A ring of 26 squares around 1/4 of a flux quantum

· · · · A · · ·
B C D E F G H I
J K ○ ○ ○ L M N
O P ○ Q R S T ·
· U V W X Y Z ·

A flux f = 1/4 threads the hole ○, and the lettered unit squares are field-free, with Neumann walls. Bound the lowest eigenvalue λ₁ of the continuum magnetic Laplacian.

Bounds, including those on the difference between two levels, are rounded outwards (lower ones down, upper ones up). Gaps and that difference come from the printed bounds.

For an upper bound, let ψ have constant modulus, and let its phase change only across the strips from the hole to the outside: D, E and V of length 1; AF, JK, OP, QW and RX of length 2; LMN of length 3; QRST of length 4. They cross at right angles in Q and R, and add like resistors, to Σ1/length = 73/12, so λ₁ ≤ (π/2)²/(26×73/12) ≤ 0.0157.

From below, split ψ into its means on the squares and a remainder, which costs at least π². That gives 1/λ₁ ≤ 1/a + 1/π², where a is the lowest level of the squares' graph Laplacian, with the phase π/2 on UV. Less 0.00854, that matrix has these Gaussian pivots:

square | neighbours | diagonal | pivot
A | F | 0.99146 | 0.991
B | C J | 1.99146 | 1.991
C | B D K | 2.99146 | 2.489
D | C E | 1.99146 | 1.590
E | D F | 1.99146 | 1.362
F | A E G | 2.99146 | 1.249
G | F H L | 2.99146 | 2.191
H | G I M | 2.99146 | 2.535
I | H N | 1.99146 | 1.597
J | B K O | 2.99146 | 2.341
K | C J P | 2.99146 | 1.684
L | G M S | 2.99146 | 2.425
M | H L N T | 3.99146 | 2.877
N | I M | 1.99146 | 0.767
O | J P | 1.99146 | 1.379
P | K O U | 2.99146 | 1.103
Q | R W | 1.99146 | 1.991
R | Q S X | 2.99146 | 2.489
S | L R T Y | 3.99146 | 2.979
T | M S Z | 2.99146 | 1.759
U | P V | 1.99146 | 1.076
V | U W | 1.99146 | 1.062
W | Q V X | 2.99146 | 1.428
X | R W Y | 2.99146 | 1.441
Y | S X Z | 2.99146 | 1.415
Z | T Y | 1.99146 | 9.1×10⁻⁵

All 26 are positive, so a > 0.00854 and λ₁ ≥ 0.00853. On Crouzeix–Raviart triangles of diameter h:

h | edges | Liu's bound | linear Ritz | gap/Ritz | time
1 | 174 | 0.0091 | 0.0111 | 18% | 30 ms
1/2 | 660 | 0.00968 | 0.01047 | 7.5% | 60 ms
1/4 | 2568 | 0.00990 | 0.01022 | 3.1% | 0.1 s
1/8 | 10128 | 0.00999 | 0.01012 | 1.3% | 0.6 s

Given Liu's bound on a higher level, Lehmann–Goerisch with quartic elements encloses two.

f | graph bound | given | λ₁ | λ₂ | strips' bound
1/12 | 0.000966 | λ₃ ≥ 0.253 | 0.001139 to 0.001140 | 0.1133 to 0.1134 | π²/5694 ≤ 0.00174
1/6 | 0.00383 | λ₃ ≥ 0.268 | 0.004526 to 0.004527 | 0.1024 to 0.1025 | 2π²/2847 ≤ 0.00694
1/4 | 0.00853 | λ₃ ≥ 0.288 | 0.01005 to 0.01006 | 0.08831 to 0.08832 | 3π²/1898 ≤ 0.0157
1/3 | 0.0147 | λ₃ ≥ 0.31 | 0.01745 to 0.01746 | 0.07359 to 0.07360 | 8π²/2847 ≤ 0.0278
5/12 | 0.0218 | λ₃ ≥ 0.33 | 0.02581 to 0.02582 | 0.06044 to 0.06045 | 25π²/5694 ≤ 0.0434
1/2 | 0.0262 | λ₃ ≥ 0.34 | 0.03086 to 0.03087 | 0.05373 to 0.05374 | 6π²/949 ≤ 0.0625

At f = 1/2 they avoid crossing by 0.0228 to 0.0229, and the lower quartic state has these probabilities, in percent and uncertified:

   ·    ·    ·    ·  3.7    ·    ·    ·
<0.1 <0.1  0.4  1.7  3.6  5.3  6.4  6.9
 0.1  0.1    ○    ○    ○  6.0  6.6  6.9
 0.4  0.6    ○  5.1  5.8  6.3  6.7    ·
   ·  1.4  2.7  4.5  5.7  6.4  6.7    ·